Two-electron density-matrix bounds for quintet VB, (8e, 10o)

The bond length is set to 1.89 Å. H is the Coulomb Hamiltonian of 8 electrons in the 10 natural orbitals of a ⁵B₁ CASSCF/cc-pVDZ solution, with 10 inner orbitals (6 a₁, 2 b₁, 2 b₂) kept full. This finite model is defined by its integrals in double precision, and its lower bounds say nothing about the continuum.

Orbitals (C2v labels; main atomic weights; outer means beyond the valence shells):
1 (a₁): σ; B 2s 82%, V 3d 9%
2 (b₂): π; V 3d 56%, B 2p 43%
3 (a₁): σ; V 4s 62%, V 3d 14%
4 (a₁): V 3d
5 (a₁): σ; V 3d 57%, B 2p 32%
6 (b₁): π; V 3d 72%, B 2p 27%
7 (b₂): π*; B 2p 54%, V 3d 43%
8 (b₁): π*; B 2p 70%, V 3d 27%
9 (a₁): σ*; B 2p 50%, V 3d 29%
10 (a₂): outer B dδ

The determinant Φ with occupations |2211110000⟩ and unpaired spins up lies at −967.3222 hartree. E is H's lowest quintet eigenvalue, in millihartree (mEh) from there, and −E will be called the correlation energy. How closely does each positivity condition bound E, and what does it forbid?

Energy bounds are rounded outwards (lower ones down, upper ones up). The gaps and percentages that follow come from the printed numbers, and are rounded down where marked ≥.

⟨H⟩ is linear in the one- and two-electron density matrices (the moments), so its minimum under conditions that every state obeys is a lower bound, here certified in interval arithmetic. The minimizing moments are called the optimum. With annihilators a, occupations n = a†a and their total N, ⟨B†B⟩ ≥ 0 for any linear combination B of monomials aa (D), a†a† (Q) or a†a (G). For aaa (T1) or a†aa (T2), the three-electron terms cancel in ⟨B†B + BB†⟩ ≥ 0. T2′ is ⟨B†B + CC†⟩ ≥ 0, where C is of type a†aa and B adds single annihilators to it. The moments are averaged over the quintet (Ψ's below, too), and obey the sum rules ⟨S²⟩ = 6 and ⟨X(N − 8)⟩ = 0 for X = 1 or a†a. So the 8 electrons form 7 singlet and 21 triplet pairs, and the 12 holes 18 and 48. The 755 distinct moments fill blocks of these sizes.
operators | A₁ | A₂ | B₁ | B₂
D, Q, spin 0 | 22 | 9 | 12 | 12
D, Q, spin 1 | 12 | 9 | 12 | 12
G, spin 0 | 34 | 18 | 24 | 24
G, spin 1 | 34 | 18 | 24 | 24
T1, spin 1/2 | 93 | 73 | 82 | 82
T1, spin 3/2 | 24 | 32 | 32 | 32
T2, spin 1/2 | 284 | 220 | 248 | 248
T2, spin 3/2 | 117 | 105 | 114 | 114

H couples Φ by V = 162 mEh to a function with occupations |2011112000⟩ that lies Δ = 362 above it, so those two alone reach about Δ/2 − √(V² + Δ²/4) = −62. Full CI (2,060 ⁵B₁ functions) gives a state Ψ with the leading weights |2211110000⟩ 0.800, |2011112000⟩ 0.044, |2111101100⟩ 0.027, |2111111000⟩ 0.024, |2111011010⟩ 0.023, |2211000110⟩ 0.012 and occupations 1.932, 1.786, 1.002, 0.999, 0.959, 0.944, 0.210, 0.083, 0.079, 0.006. Another quintet lies only about 4.1 mEh higher, so an optimum may resemble a mixture of states more than Ψ. Ψ proves E ≤ −165.61 and is numerically exact, so a lower bound's gap to that is its own slack. Among cheaper upper bounds, CISD (186 functions) gives −143, CISDT (832 functions) gives −152.6 and CISDTQ (1,655 functions) gives −164.82, with excitations counted by orbital occupations.

In the ladder, Pauli caps each spin orbital at one electron. An eigenvalue is the least value of a condition's mean square over B with coefficients of norm 1, and the last column has those below −10⁻⁵ of the next two conditions, at each optimum.
conditions | E ≥ | gap | gap over −E | seconds | eigenvalues
D | −3956 | 3790.39 | 2289% | 0.6 | Q −3.0, G −12
D+Pauli | −3324 | 3158.39 | 1907% | 0.7 | Q −1.0, G −5.6
DQ | −2941 | 2775.39 | 1676% | 0.9 | G −3.0, T1 −0.50
DG | −249.0 | 83.39 | 50% | 0.9 | Q −0.13, T1 −0.16
DQG | −239.2 | 73.59 | 44% | 1.0 | T1 −0.067, T2 −0.073
DQG+T1 | −218.4 | 52.79 | 32% | 3.1 | T2 −0.049, T2′ −0.053
DQG+T2 | −201.7 | 36.09 | 22% | 13 | T1 −0.047, T2′ −0.026
DQG+T1+T2 | −197.3 | 31.69 | 19% | 11 | T2′ −0.022
DQG+T1+T2′ | −182.27 | 16.66 | 10% | 12 | –

D alone lets orbital 5 [σ] hold 3.36 electrons, and Pauli closes 17% of the D gap.

The D+Pauli optimum violates Q, for example on orbital 1 [σ]. For B = a†₁↑a†₁↓, B†B = (1−n₁↑)(1−n₁↓) = 1 − n₁↑ − n₁↓ + n₁↑n₁↓ has the mean 0.017 in Ψ, but −0.550 in that optimum. In all, Q closes 12% of the D+Pauli gap. Imposing this inequality alone gives E ≥ −3320, or 1.0% of the gain from Q.

The DQ optimum violates G, for example on orbitals 6 [π] and 8 [π*]. For B = a†₆↑a₈↑, B†B = (1−n₆↑)n₈↑ = n₈↑ − n₆↑n₈↑ has the mean 0.035 in Ψ, but −1.042 in that optimum. In all, G closes 97% of the DQ gap. Imposing this inequality alone gives E ≥ −2927, or 0.5% of the gain from G. All of G on these 2 orbitals gives E ≥ −2921, or 0.7% of that gain.

The DG optimum violates Q, for example on orbital 6 [π]. For B = a†₆↑a†₆↓, B†B = (1−n₆↑)(1−n₆↓) = 1 − n₆↑ − n₆↓ + n₆↑n₆↓ has the mean 0.062 in Ψ, but −0.030 in that optimum. In all, Q closes 12% of the DG gap. Imposing this inequality alone gains next to nothing.

The DQG optimum violates T1, for example on orbitals 2 [π] and 7 [π*]. For B = a₇↑a₂↓a₂↑ (braces are anticommutators), {B†, B} = n₂↑n₂↓n₇↑ + (1−n₂↑)(1−n₂↓)(1−n₇↑) = 1 − n₂↑ − n₂↓ − n₇↑ + n₂↑n₂↓ + n₂↑n₇↑ + n₂↓n₇↑ has the mean 0.004 in Ψ, but −0.056 in that optimum. In all, T1 closes 28% of the DQG gap. Imposing this inequality alone gives E ≥ −238.6, or 2.9% of the gain from T1. All of T1 on these 2 orbitals gives E ≥ −238.5, or 3.4% of that gain.

The DQG optimum violates T2, for example on orbitals 1, 3 [σ]. For B = a†₁↓a₃↑a₁↑, {B†, B} = n₁↑(1−n₁↓)n₃↑ + (1−n₁↑)n₁↓(1−n₃↑) = n₁↓ − n₁↑n₁↓ + n₁↑n₃↑ − n₁↓n₃↑ has the mean 0.017 in Ψ, but −0.016 in that optimum. In all, T2 closes 51% of the DQG gap. Imposing this inequality alone gives E ≥ −238.9, or 0.8% of the gain from T2. All of T2 on these 2 orbitals gives E ≥ −238.9, or 0.8% of that gain.

The DQG+T1 optimum violates T2, for example on orbitals 6 [π] and 7 [π*]. Take B₁ = n₇↑a₆↑, B₂ = n₇↓a₆↑ and B₃ = a†₇↓a₇↑a₆↓.
rounded mean of | Ψ | DQG+T1
{B₁†, B₁} = n₆↑n₇↑ + (1−n₆↑)n₇↑ = n₇↑ | 0.105 | 0.101
{B₂†, B₂} = n₆↑n₇↓ + (1−n₆↑)n₇↓ | 0.105 | 0.101
{B₃†, B₃} = n₆↓n₇↑(1−n₇↓) + (1−n₆↓)(1−n₇↑)n₇↓ | 0.042 | 0.018
{B₁†, B₂} = n₆↑n₇↑n₇↓ + (1−n₆↑)n₇↑n₇↓ = n₇↑n₇↓ | 0.058 | 0.056
{B₁†, B₃} = a†₇↓a₇↑a₆↓a†₆↑a†₇↑a₇↑ = −a†₆↑a†₇↓a₇↑a₆↓ | −0.004 | −0.028
{B₂†, B₃} = a†₆↑a†₇↓a₇↓a†₇↓a₇↑a₆↓ = a†₆↑a†₇↓a₇↑a₆↓ | 0.004 | 0.028
For B = B₁ − B₂ + 2B₃, the last column gives ⟨B†B + BB†⟩ = 0.101 + 0.101 + 4×0.018 − 2×0.056 − 4×0.028 − 4×0.028 = −0.062, against 0.230 in Ψ. In all, T2 closes 40% of the DQG+T1 gap. Imposing this 3×3 block alone gains next to nothing. All of T2 on these 2 orbitals gains next to nothing.

T2′ closes 47% of the DQG+T1+T2 gap. Its eigenvalue −0.022 at that optimum belongs to B = 0.81 a₉↑ − 0.22 a₁↑ + 0.16 a†₉↓a₅↓a₅↑ − 0.15 a†₇↓a₅↑a₂↓ + 0.14 a†₈↓a₆↓a₅↑ + …

The optima's moments, here and above, are uncertified. In this selection, n with no arrow counts both spins, and S is an orbital's spin.
rounded mean of | Ψ | DQG+T1+T2′ | DQG+T1 | DQG | DQ
n₁ | 1.932 | 1.899 | 1.884 | 1.863 | 0.974
n₂ | 1.786 | 1.381 | 1.339 | 1.328 | 1.000
n₃ | 1.002 | 1.002 | 1.005 | 1.007 | 0.253
n₄ | 0.999 | 0.990 | 0.992 | 0.988 | 0.902
n₅ | 0.959 | 0.982 | 1.006 | 1.052 | 0.985
n₆ | 0.944 | 1.238 | 1.278 | 1.272 | 1.000
n₇ | 0.210 | 0.208 | 0.202 | 0.190 | 1.000
n₈ | 0.083 | 0.181 | 0.180 | 0.179 | 1.000
n₉ | 0.079 | 0.113 | 0.102 | 0.109 | 0.885
n₁₀ | 0.006 | 0.008 | 0.012 | 0.011 | 0.001
a†₇↑a†₇↓a₂↓a₂↑ | −0.208 | −0.136 | −0.143 | −0.137 | −0.465
a†₈↑a†₈↓a₁↓a₁↑ | −0.068 | −0.058 | −0.084 | −0.097 | −0.040
a†₉↑a†₉↓a₁↓a₁↑ | −0.056 | −0.063 | −0.091 | −0.114 | 0.004
S₃·S₄ | 0.243 | 0.222 | 0.237 | 0.229 | 0.017
S₃·S₅ | 0.232 | 0.197 | 0.218 | 0.204 | 0.101

So −182.27 ≤ E ≤ −165.61. CISD provably holds at least 143/239.2 ≥ 59.7% of the correlation energy by DQG, and 143/182.27 ≥ 78.4% by DQG+T1+T2′.